When does the finite-range well (1 − r)²/r first bind in the d wave? Pointwise and averaged bounds

Take H = −∇² − g v(r) (ħ = 1, mass ½) in the continuum in three dimensions, with v(r) = (1 − r)²/r for r < 1 and v = 0 beyond. Bound states with ℓ = 2 appear at g = g₁, g₂, …. Write the radial function at zero energy as r²f, and bound g₁ by iterating from f₀ = 1 − 5r/6. Compare the start 1 − 5r²/7, and the case of ℓ = 3.

Bounds are rounded outwards (lower ones down, upper ones up), and Temple's parameter ρ is rounded down. Errors and gaps come from the printed numbers.

Let h = Gf be the bounded solution of −h″ − 6h′/r = v f on r ≤ 1 with h′(1) = −5h(1), which joins on to the radial function 1/r³ outside. G has a positive kernel and eigenvalues 1/gⱼ, so g₁ lies between the extremes of f/Gf for any positive f (Collatz–Wielandt). Put fₙ₊₁ = Gfₙ.

v f₀ = 1/r − 17/6 + 8r/3 − 5r²/6
f₁ = 19/360 − r/6 + 17r²/84 − r³/9 + 5r⁴/216
f₀/f₁ has its minimum 1/(19/360) = 360/19 ≈ 18.947 at r = 0, and has its maximum (1/6)/(1/1890) = 315 at r = 1.
v f₁ = 19/(360r) − 49/180 + 1483r/2520 − 43r²/63 + 677r³/1512 − 17r⁴/108 + 5r⁵/216
f₂ = 1/567 − 19r/2160 + 7r²/360 − 1483r³/60480 + 43r⁴/2268 − 677r⁵/75600 + 17r⁶/7128 − 5r⁷/18144
f₁/f₂ has its minimum (19/360)/(1/567) = 1197/40 = 29.925 at r = 0, and has its maximum (1/1890)/(17/3326400) = 1760/17 ≈ 103.53 at r = 1. Then f₃ and f₄ are found in the same way, but not written out.

G is symmetric, so aᵢ₊ⱼ = ∫₀¹ r⁶ v fᵢ fⱼ dr depends only on i + j, and each aₖ/aₖ₊₁ is a Rayleigh quotient above g₁.
a₀ = 1/6 − 11/21 + 181/288 − 55/162 + 5/72 = 23/18144 ≈ 0.001267637
a₁ = 271/19459440 ≈ 0.00001392640, a₀/a₁ = 49335/542 ≈ 91.02399
a₂ = 235/1207084032 ≈ 1.946840×10⁻⁷, a₁/a₂ = 1092672/15275 ≈ 71.53336
a₃ ≈ 3.0239382×10⁻⁹, a₂/a₃ ≈ 64.38096
a₄ ≈ 4.9472331×10⁻¹¹, a₃/a₄ ≈ 61.12383

Temple's inequality needs a number ρ ≤ g₂. Here Tr G = ∫₀¹ r v dr/5 = 1/15 ≈ 0.066667, so g₁ ≤ a₁/a₂ ≤ 71.54 gives g₂ ≥ 1/(1/15 − 1/71.54) ≥ 18.9, which is no use, being below g₁. Likewise Tr G² = 13/25200 ≈ 0.00051587 gives g₂ ≥ 55.8. Likewise Tr G³ = 401/58212000 ≈ 6.8886×10⁻⁶ gives g₂ ≥ 62.1. With ρ = 62.1, g₁ ≥ (ρaₖ₊₁ − aₖ)/(ρaₖ₊₂ − aₖ₊₁) if the numerator is positive. The row for fₙ gives the extremes of fₙ₋₁/fₙ, and then Temple's lower and Rayleigh's upper bound from the unrounded moments up to a₂ₙ, each pair with its relative gap.

iterate | least ratio | greatest | gap/g₁ | Temple | Rayleigh | gap/g₁
f₁ | 18.9 | 315 | 516% | none | 71.6 | open
f₂ | 29.9 | 103.6 | 128% | none | 61.2 | open
f₃ | 38.2 | 75.3 | 65% | 43.8 | 58.6 | 26%
f₄ | 44.4 | 66.0 | 38% | 54.0 | 57.83 | 6.7%

A validated node count gives 57.433 < g₁ < 57.434, and g₂ ≈ 96.97. Measured from the middle of that interval, the last step divided the least ratio's error by 1.5 and Rayleigh's by 2.9.

Starting instead from f₀ = 1 − 5r²/7:
v f₀ = 1/r − 2 + 2r/7 + 10r²/7 − 5r³/7
f₁ = 13/210 − r/6 + r²/7 − r³/84 − 5r⁴/126 + r⁵/70
f₀/f₁ has its minimum 1/(13/210) = 210/13 ≈ 16.154 at r = 0, and has its maximum (2/7)/(1/1260) = 360 at r = 1.
v f₁ = 13/(210r) − 61/210 + 113r/210 − 13r²/28 + 8r³/63 + 103r⁴/1260 − 43r⁵/630 + r⁶/70
f₂ = 583/264600 − 13r/1260 + 61r²/2940 − 113r³/5040 + 13r⁴/1008 − 4r⁵/1575 − 103r⁶/83160 + 43r⁷/52920 − r⁸/7280
f₁/f₂ has its minimum (13/210)/(583/264600) = 16380/583 ≈ 28.096 at r = 0, and has its maximum (1/1260)/(551/75675600) = 60060/551 ≈ 109.00 at r = 1.
a₀ = 1/6 − 2/7 − 3/56 + 20/63 − 9/98 − 50/539 + 25/588 = 107/38808 ≈ 0.002757163
a₁ = 41/1471470 ≈ 0.00002786329, a₀/a₁ = 48685/492 ≈ 98.95325
a₂ = 893/2383781400 ≈ 3.746149×10⁻⁷, a₁/a₂ = 66420/893 ≈ 74.37850
So a₁/a₂ gives g₁ ≤ 74.4, an error of 30% instead of 25%, and f₁/f₂ lies between 28.0 and 109.1, a gap of 141% instead of 128%.

For ℓ = 3, the radial function is r³f, −h″ − 8h′/r = v f with h′(1) = −7h(1), and aᵢ₊ⱼ = ∫₀¹ r⁸ v fᵢ fⱼ dr. From f₀ = 1 − 7r/8:
v f₀ = 1/r − 23/8 + 11r/4 − 7r²/8
f₁ = 25/672 − r/8 + 23r²/144 − 11r³/120 + 7r⁴/352
f₀/f₁ has its minimum 1/(25/672) = 672/25 = 26.88 at r = 0, and has its maximum (1/8)/(1/6930) = 3465/4 = 866.25 at r = 1.
v f₁ = 25/(672r) − 67/336 + 901r/2016 − 193r²/360 + 5749r³/15840 − 347r⁴/2640 + 7r⁵/352
f₂ = 9929/11642400 − 25r/5376 + 67r²/6048 − 901r³/60480 + 193r⁴/15840 − 5749r⁵/950400 + 347r⁶/205920 − r⁷/4928
f₁/f₂ has its minimum (25/672)/(9929/11642400) = 433125/9929 ≈ 43.622 at r = 0, and has its maximum (1/6930)/(29/48432384) = 34944/145 ≈ 240.99 at r = 1.
a₀ = 1/8 − 5/12 + 337/640 − 105/352 + 49/768 = 17/42240 ≈ 0.0004024621
a₁ = 17/8648640 ≈ 1.965627×10⁻⁶, a₀/a₁ = 819/4 = 204.75
a₂ ≈ 1.3180459×10⁻⁸, a₁/a₂ ≈ 149.1319
a₃ ≈ 1.0292097×10⁻¹⁰, a₂/a₃ ≈ 128.0639
a₄ ≈ 8.7267592×10⁻¹³, a₃/a₄ ≈ 117.9372
Tr G³ = 71/52972920 ≈ 1.3403×10⁻⁶ and g₁ ≤ a₁/a₂ ≤ 149.2 allow ρ = 98.7. That is too low for Temple's inequality at f₂, so the least value of f₁/f₂ and the quotient a₃/a₄ leave 43 ≤ g₁ ≤ 118.